Bosons with frustrated hopping on the anisotropic triangular lattice at filling 1/3

Each site of the infinite anisotropic triangular lattice (parallel chains, joined by zigzag bonds) holds any number of bosons, n = b†b. A site has 2 chain bonds and 4 zigzag bonds.
H = Σ_chain K_ij + ½ Σ_zigzag K_ij + Σ u_i, with K_ij = b_i†b_j + h.c. and u = 4n(n − 1).
Bound e, the lowest energy per site at mean density ⟨n⟩ = 1/3.

Bounds and percentage ranges are rounded outwards (lower ends down, upper ends up). Gaps and other percentages come from the printed numbers.

Anderson's bound writes H as a sum of overlapping cluster Hamiltonians h, each at least its lowest level. A chemical potential handles the density: replacing u by v = u + 4n shifts e by 4/3. Each h conserves N = Σ n, so small N can be diagonalized (levels at or near the minimum are rounded down, to certified floors). For the tail of large N, h is bounded by a sum of one-site floors, since ±K_ij ≤ n_i + n_j.
A chain bond has h = K₁₂ + ¼(v₁ + v₂). On |0, 2⟩, |1, 1⟩, |2, 0⟩ it is [4, √2, 0; √2, 2, √2; 0, √2, 4]. For N = 0…2 the lowest levels are 0, −0.0001, 0.764. For whole n the floor is n² − n ≥ 0 on each end, so h ≥ 0 for all N.
A zigzag bond has 1/2 times the h of a chain bond.
So e ≥ −4/3 − 0.0001 + 2 × (−0.0001) ≥ −1.334.

Trial states bound e from above. The best Gutzwiller product of one-site states that was found has probabilities P(0), P(1), … ≈ 0.673, 0.321, 0.006, <0.001, … with |⟨b⟩| = 0.53; its phases are optimized over a 2-site cell. From its unrounded amplitudes, on-site energy 0.0514 and hopping −0.5597 give e ≤ −0.508. Products of clusters of 2 sites, holding 1/2 of the chain bonds, give −0.530. Those of 3 sites, holding 2/3 of the chain bonds, give −0.543. Those of 4 sites, holding 3/4 of the chain bonds, give −0.550.

In the table, a cluster's bonds first have equal weights within a class, each with its share of its ends. Then each u, n and bond gets its own weight. The chemical potential is optimized for every entry. Sectors up to the listed N are certified one by one. A star is all the bonds at one site. A star's rim is the bonds among its tips. An asterisk means that the tail's floor is reached, so a higher N could do better. Gaps from the reweighted bounds to −0.550 are relative to T = 0.580, the size of the hopping energy in the cluster product.
clusters | sites | N ≤ | states in the largest sector | e ≥ (equal) | e ≥ (reweighted) | gap | seconds
bonds | 2, 2 | 24 | 25 | −1.334 | −1.334 | 135% | 0.4
pairs of adjacent bonds of one class | 3, 3 | 4 | 15 | −1.334 | −1.334 | 135% | 0.1
triangles | 3 | 4 | 15 | −0.889 | −0.751 | 35% | 0.08
two triangles on one bond | 4, 4 | 5 | 56 | −0.859 | −0.723* | 30% | 0.4
stars | 7 | 8 | 3003 | −1.195* | −1.185* | 109% | 13
stars with their rims | 7 | 8 | 3003 | −0.834* | −0.745* | 34% | 12

For the two triangles on one bond, leaving the weights of n, of u or of the bonds unoptimized gives −0.789, −0.725 or −0.789. With all weights free, also making equivalent sites agree on every P(n) up to n = 4 adds nothing visible. Thus −0.723 ≤ e ≤ −0.550, and the Gutzwiller bound is too high by 7.2% to 38% of T.

With the hopping scaled by s, using reweighted two triangles on one bond:
s | e ≥ | Gutzwiller e ≤ | its largest |⟨b⟩|
1/4 | −0.179 | −0.115 | 0.49
1/2 | −0.359 | −0.239 | 0.51
3/4 | −0.540 | −0.370 | 0.52
5/4 | −0.906 | −0.650 | 0.54
3/2 | −1.090 | −0.796 | 0.54
2 | −1.459 | −1.097 | 0.55
As e is concave in s, the true hopping energy at s = 1 is at least (−1.459 + 0.55)/1 = −0.909 and at most (−0.55 + 0.179)/0.75 < −0.494.